The order of the low levels of HeH₅⁵⁺ (regular octahedron, R = 3 bohr)

Two electrons move in the continuum around fixed nuclei: He and H(1) are the poles of a regular octahedron with every edge R, and H(2), H(3), H(4) and H(5) go round its equator, where R = 3. In atomic units Ĥ = h₁ + h₂ + 1/r₁₂, with h = −∇²/2 − 2/r_He − 1/r_H(1) − 1/r_H(2) − 1/r_H(3) − 1/r_H(4) − 1/r_H(5). Energies omit the nuclear repulsion, 8·1/3 + 4·2/3 + 2·1/4.243 + 2/4.243 ≈ 6.276. The point group is C4v, with He at (0, 0, 1.82), H(1) at (0, 0, −2.42) and H(2) at (2.12, 0, −0.30) and the others placed by symmetry. Levels are numbered 1¹A₁, 2¹A₁, … in each sector. How much of their order can be proved?

Bounds are rounded outwards (lower ones down, upper ones up). Gaps come from the printed numbers.

The states of h below −1.24 are counted by the eigenvalues above 1 of its Birman–Schwinger kernel. Expanding that in 1710 Sturmians, with a bound on the rest, shows that eigenvalue number 22 is at most 0.99, so there are only 21: 7×a₁ + 5×e + 2×b₁ + 2×b₂. Gaussian orbitals |i⟩ approximate those, and 3×a₁ + b₁ + 2×e + b₂ more allow for correlation. Bounds on their residuals prove h ≥ Σ eᵢ|i⟩⟨i| − 1.24(1 − P), where P projects on all 30. These are the main ones used below, with their radius about the centre of charge, their mean inverse distance from each kind of centre (which shows where they sit) and their e:

orbital | √⟨r²⟩ | ⟨1/r_He⟩ | ⟨1/r_H(1)⟩ | ⟨1/r_H(2)⟩ | e
1a₁ | 1.92 | 1.95 | 0.24 | 0.34 | −3.596
2a₁ | 1.93 | 0.48 | 0.48 | 0.48 | −2.726
1e | 2.23 | 0.40 | 0.34 | 0.51 | −2.417
3a₁ | 2.48 | 0.36 | 0.97 | 0.37 | −2.205
1b₁ | 2.5 | 0.34 | 0.32 | 0.56 | −2.106
4a₁ | 2.7 | 0.48 | 0.30 | 0.40 | −1.869
2e | 2.6 | 0.54 | 0.30 | 0.36 | −1.838
1b₂ | 2.8 | 0.34 | 0.30 | 0.38 | −1.705
5a₁ | 3.0 | 0.56 | 0.40 | 0.35 | −1.651

Without repulsion a configuration has its bare energy, the sum of its e. A state with an electron outside P is only known to lie above −3.596 − 1.24 = −4.836, a ceiling on every bound from these orbitals. Bazley's projection restores part of the repulsion: by Cauchy–Schwarz, 1/r₁₂ is at least the operator that is (Q r₁₂ Q)⁻¹ on a set Q of configurations and 0 elsewhere, so that replacement lowers every level. Here Q holds all 900 products, and the true Ĥ in the same space gives upper bounds (25 s). Each gap is relative to the level's distance below the one-electron ion at −3.591.

level | leading configuration (uncertified) | its bare energy | lower | upper | gap
1¹A₁ | (1a₁)² 73% | −3.596 − 3.596 = −7.192 | −6.251 | −6.176 | 2.9%
1³A₁ | 1a₁ 2a₁ 97% | −3.596 − 2.726 = −6.322 | −5.954 | −5.944 | 0.42%
2¹A₁ | 1a₁ 2a₁ 65% | −3.596 − 2.726 = −6.322 | −5.871 | −5.819 | 2.3%
1³E | 1a₁ 1e 97% | −3.596 − 2.417 = −6.013 | −5.647 | −5.636 | 0.54%
1¹E | 1a₁ 1e 96% | −3.596 − 2.417 = −6.013 | −5.636 | −5.623 | 0.64%
2³A₁ | 1a₁ 3a₁ 95% | −3.596 − 2.205 = −5.801 | −5.497 | −5.482 | 0.79%
3¹A₁ | 1a₁ 3a₁ 81% | −3.596 − 2.205 = −5.801 | −5.466 | −5.434 | 1.7%
1³B₁ | 1a₁ 1b₁ over 99% | −3.596 − 2.106 = −5.702 | −5.373 | −5.358 | 0.85%
1¹B₁ | 1a₁ 1b₁ 99% | −3.596 − 2.106 = −5.702 | −5.373 | −5.356 | 0.96%
3³A₁ | 1a₁ 4a₁ 90% | −3.596 − 1.869 = −5.465 | −5.081 | −5.060 | 1.4%
4¹A₁ | 1a₁ 4a₁ 76% | −3.596 − 1.869 = −5.465 | −5.057 | −5.028 | 2.0%
2³E | 1a₁ 2e 86% | −3.596 − 1.838 = −5.434 | −5.017 | −4.998 | 1.4%
5¹A₁ | (2a₁)² 88% | −2.726 − 2.726 = −5.452 | −5.008 | −4.993 | 1.1%
2¹E | 1a₁ 2e 74% | −3.596 − 1.838 = −5.434 | −4.986 | −4.959 | 2.0%
1³B₂ | 1a₁ 1b₂ 97% | −3.596 − 1.705 = −5.301 | −4.981 | −4.968 | 0.94%
1¹B₂ | 1a₁ 1b₂ 97% | −3.596 − 1.705 = −5.301 | −4.980 | −4.967 | 0.94%
4³A₁ | 1a₁ 5a₁ 95% | −3.596 − 1.651 = −5.247 | −4.877 | −4.842 | 2.8%

The same calculation puts every other level at −4.836 or above, so exactly 7·1 + 2·2 + 6·3 + 2·6 = 41 states lie lower, counting each level's spin and spatial degeneracy. The proved order is 1¹A₁ < 1³A₁ < 2¹A₁ < {1³E, 1¹E} < 2³A₁ < 3¹A₁ < {1³B₁, 1¹B₁} < 3³A₁ < 4¹A₁ < {2³E, 5¹A₁} < {2¹E, 1³B₂, 1¹B₂} < 4³A₁, with overlapping enclosures in braces.

Separate Temple–Lehmann bounds with correlated Gaussians narrow 1¹A₁ to [−6.185443, −6.184865], 1³A₁ to [−5.945561, −5.945105] and 1³E to [−5.637603, −5.637131]. That sharpens the order to 1¹A₁ < 1³A₁ < 2¹A₁ < 1³E < 1¹E < 2³A₁ < 3¹A₁ < {1³B₁, 1¹B₁} < 3³A₁ < 4¹A₁ < {2³E, 5¹A₁} < {2¹E, 1³B₂, 1¹B₂} < 4³A₁.

Where one configuration makes up at least half of both a triplet and a singlet of the same symmetry, the best of these enclosures test Hund's rule. The means are those of the pure configuration in each spin:

configuration | levels | ⟨r₁₂⟩ | ⟨1/r₁₂⟩ | singlet − triplet | lower level
1a₁ 2a₁ | 1³A₁, 2¹A₁ | 2.87, 2.73 | 0.393, 0.485 | [0.074105, 0.126561] | triplet
1a₁ 1e | 1³E, 1¹E | 2.87, 2.80 | 0.390, 0.418 | [0.001131, 0.014603] | triplet
1a₁ 3a₁ | 2³A₁, 3¹A₁ | 3.66, 3.62 | 0.319, 0.361 | [0.016, 0.063] | triplet
1a₁ 1b₁ | 1³B₁, 1¹B₁ | 3.15, 3.15 | 0.344, 0.347 | [−0.015, 0.017] | undecided
1a₁ 4a₁ | 3³A₁, 4¹A₁ | 2.85, 2.75 | 0.434, 0.505 | [0.003, 0.053] | triplet
1a₁ 2e | 2³E, 2¹E | 2.65, 2.51 | 0.474, 0.565 | [0.012, 0.058] | triplet
1a₁ 1b₂ | 1³B₂, 1¹B₂ | 3.26, 3.26 | 0.342, 0.346 | [−0.012, 0.014] | undecided